Saturation field of competing exchange on a bond-depleted triangular lattice, J = (0.6, −1, 0.8)

Spins 1/2 sit on an infinite triangular lattice with 4/9 of its bonds removed. Its 2D cell has three sites (A1, A2, B), and A2(−1,1) is A2 shifted by (−1,1) cells. Each cell's five bonds form three symmetry classes:
class 1, J₁ = 0.6: A1–A2, A1–A2(−1,1) (making chains)
class 2, J₂ = −1: A1–B(0,1), A2–B (making three-site paths)
class 3, J₃ = 0.8: A1–A2(−1,0) (making dimers)
H = Σ J Sᵢ·Sⱼ − h Σ Sᶻᵢ counts each bond once, with ħ = 1. Bound h*, the least h at which the fully polarized state is a ground state.

Bounds are rounded outwards (lower ones down, upper ones up), and a tiny safety margin can shift even round values. Gaps come from the printed bounds.

Let p₁, p₂, p₃ average the singlet projector Π = 1/4 − S·S by class, and n average ν = 1/2 − Sᶻ. A cell's energy exceeds the polarized state's by −1.2 p₁ + 2p₂ − 0.8 p₃ + 3hn. Since 0 ≤ Πᵢⱼ ≤ νᵢ + νⱼ, and the antiferromagnetic couplings sum to 2 at A1 and 0 at B, h* ≤ 2.

Give a magnon, or one flipped spin, the amplitudes u = 1, −1, 0 on A1, A2, B in every cell. A bond's Π is then (Δu)²/2, and by class Σ(Δu)² is 2 × 2² = 8, 2 × 1² = 2 and 4. So h* ≥ (0.6 × 8 − 2 + 0.8 × 4)/(2 × 2) = 3/2 = 1.5.

A search for compact bound states of two, three or four magnons found none that beats one magnon.

Spread the coefficients of −1.2 p₁ + 2p₂ − 0.8 p₃ + 3hn over a cluster to make an operator W, perhaps with added terms whose weights cancel over equivalent places. If W ≥ 0, then summing its symmetry copies shows that no state lies below the polarized one, so h* ≤ h. Here is one of 12 clusters tried with tuned weights, the best trade-off of bound and simplicity in its size range:
I, B with its two neighbours and four further sites: B, A2, A1(0,−1), A1, A2(−1,0), A2(0,−1), A1(1,−1)
The table has the best h at which a search by Newton's method certified each, to 0.001, with the number of free weights in brackets.
cluster | sites | equal weights | tuned weights | added pair terms | added three-site terms | gap relative to 1.500 | seconds
I | 7 | 1.818 | 1.501 (1) | none free | none free | 0.067% | 0.8

At h = 1.51, number the sites of I from 1 to 7 and share out these weights evenly:
Π, class 1, total −1.2: −1.2 over 2–4, 2–7, 3–5, 3–6
Π, class 2, total 2: 2 over 1–2, 1–3
Π, class 3, total −0.8: −0.8 over 4–5, 6–7
ν, A sites, total 3.02: 0.2 over 2, 3; 2.82 over 4, 5, 6, 7
ν, B sites, total 1.51: 1.51 over 1
With 1 to 6 flipped spins, W's lowest levels are 0.0033, 0.037, 0.44, 1.1, 2.0, 3.2, and no other sector of flipped spins goes below the least of them. Interval Cholesky factorization proves W ≥ 0.0033 outside the polarized state, where it vanishes, so h* ≤ 1.51. The table's 1.501 comes from a separate certificate at that h, with the weights tuned to seven decimals.

The best upper bound is the table's entry for I with tuned weights, whose certificate isn't printed. So 1.500 ≤ h* ≤ 1.501. The two sides are only 0.001 apart.